Quenched free energy of a disordered interface between two walls

An interface has heights 0 to 3, and at each step stays level, with weight x, or moves by one. It then gains the weight u at height 0 or v at height 3. Steps are independently of type A with (u, v) = (4, 1) or B with (u, v) = (1, 4), with probabilities 4/5 and 1/5, and x = 2 throughout. Bound γ = lim ⟨ln Z⟩/N = −βf per step.

Bounds are rounded outwards (lower ones down, upper ones up), as are the least and greatest ratios below. Gaps come from the printed numbers.

The state is the height. From the old state (row) to the new (column), the transfer matrices are A = [8 1 0 0; 4 2 1 0; 0 1 2 1; 0 0 1 2] and B = [2 1 0 0; 1 2 1 0; 0 1 2 4; 0 0 1 8].

By Jensen, averaging Z itself bounds γ from above: (4/5)A + (1/5)B = [34 5 0 0; 17 10 5 0; 0 5 10 8; 0 0 5 16]/5 has the characteristic polynomial 25λ⁴ − 350λ³ + 1494λ² − 2132λ + 680 and top eigenvalue 7.4476, so γ ≤ 2.0079. Multiplying each type's matrix by some c > 0 only adds ⟨ln c⟩ to γ, but can improve this annealed bound (Morita). Annealing shifts the types' frequencies to 0.925 and 0.075, and c = (1, 3) counters that. It gives [38 7 0 0; 19 14 7 0; 0 7 14 16; 0 0 7 32]/5, with eigenvalue 8.6062, and subtracting (1/5) ln 3 leaves γ ≤ 1.9328. Such weights on runs of 2, 3 and 4 steps give 1.9317, 1.9315 and 1.9313. From below, ln Z is convex in the entries' logarithms, so each entry may be replaced by its geometric mean: [6.06287 1 0 0; 3.03143 2 1 0; 0 1 2 1.31951; 0 0 1 2.63902] has eigenvalue 6.7352, and γ ≥ 1.9073.

End the product of matrices with the column e = (1, 4, 1, 1), which doesn't change γ. A step M after the k steps W multiplies Z by a weighted mean of the ratios of WMe's components to We's, whatever came earlier. So the mean logarithms of the least and greatest ratio bound γ.
k = 0: Ae = (12, 13, 7, 3): 3 to 12; Be = (6, 10, 10, 9): 5/2 to 10. So (4/5) ln 3 + (1/5) ln(5/2) ≤ γ ≤ (4/5) ln 12 + (1/5) ln 10, or 1.062 ≤ γ ≤ 2.449.
k = 1: AAe = (109, 81, 30, 13): 30/7 to 109/12; ABe = (58, 54, 39, 28): 54/13 to 28/3; BAe = (37, 45, 39, 31): 31/9 to 37/6; BBe = (22, 36, 66, 82): 18/5 to 82/9. So (16/25) ln(30/7) + (4/25) ln(54/13) + (4/25) ln(31/9) + (1/25) ln(18/5) ≤ γ ≤ (16/25) ln(109/12) + (4/25) ln(28/3) + (4/25) ln(37/6) + (1/25) ln(82/9), or 1.408 ≤ γ ≤ 2.149.
k = 2: AAAe = (953, 628, 154, 56): 56/13 to 953/109; AABe = (518, 379, 160, 95): 379/81 to 95/13; ABAe = (341, 277, 154, 101): 101/28 to 341/58; ABBe = (212, 226, 250, 230): 106/29 to 115/14; BAAe = (299, 301, 193, 134): 134/31 to 299/37; BABe = (170, 205, 244, 263): 41/9 to 263/31; BBAe = (119, 166, 247, 287): 7/2 to 119/22; BBBe = (80, 160, 496, 722): 40/11 to 361/41. So 1.437 ≤ γ ≤ 2.067.
k = 3: AAAAe = (8252, 5222, 992, 266): 19/4 to 8.659; AAABe = (4523, 2990, 794, 350): 4.746 to 25/4; AABAe = (3005, 2072, 686, 356): 356/95 to 5.802; AABBe = (1922, 1550, 956, 710): 961/259 to 142/19; ABAAe = (2693, 1991, 821, 461): 461/101 to 7.898; ABABe = (1565, 1334, 956, 770): 4.589 to 770/101; ABBAe = (1118, 1055, 947, 821): 821/230 to 559/106; ABBBe = (800, 1136, 1874, 1940): 200/53 to 194/23; BAAAe = (2534, 2363, 1160, 602): 301/67 to 8.475; BAABe = (1415, 1436, 1079, 920): 4.732 to 460/67; BABAe = (959, 1049, 989, 962): 962/263 to 959/170; BABBe = (650, 914, 1646, 2090): 65/17 to 7.947; BBAAe = (899, 1094, 1223, 1265): 4.407 to 899/119; BBABe = (545, 824, 1745, 2348): 545/119 to 8.182; BBBAe = (404, 698, 1808, 2543): 3.522 to 101/20; BBBBe = (320, 896, 4040, 6272): 4 to 8.687. The unrounded ratios give 1.495 ≤ γ ≤ 2.028.

Gaps are relative to the plain annealed bound's excess over the last row's midpoint, 0.0775.
k | sequences | γ ≥ | γ ≤ | gap | time
3 | 16 | 1.495 | 2.028 | 688% | <0.01 s
4 | 32 | 1.591 | 2.005 | 534% | <0.01 s
5 | 64 | 1.688 | 1.988 | 387% | <0.01 s
6 | 128 | 1.763 | 1.974 | 272% | <0.01 s
7 | 256 | 1.816 | 1.963 | 190% | <0.01 s
8 | 512 | 1.852 | 1.955 | 133% | <0.01 s
10 | 2,048 | 1.893 | 1.943 | 65% | <0.01 s
12 | 8,192 | 1.912 | 1.938 | 34% | 0.03 s
14 | 32,768 | 1.922 | 1.935 | 17% | 0.1 s
16 | 131,072 | 1.9267 | 1.9326 | 7.6% | 0.6 s
18 | 524,288 | 1.9289 | 1.9319 | 3.9% | 2 s

The periodic chain AABAA = [13536 2313 590 157; 8604 1544 541 254; 1616 418 428 378; 364 176 333 342] grows at 1.9245 per step, below γ. Long pure stretches, with eigenvalues 8.6188 and 8.6188, give 2.1539, above γ.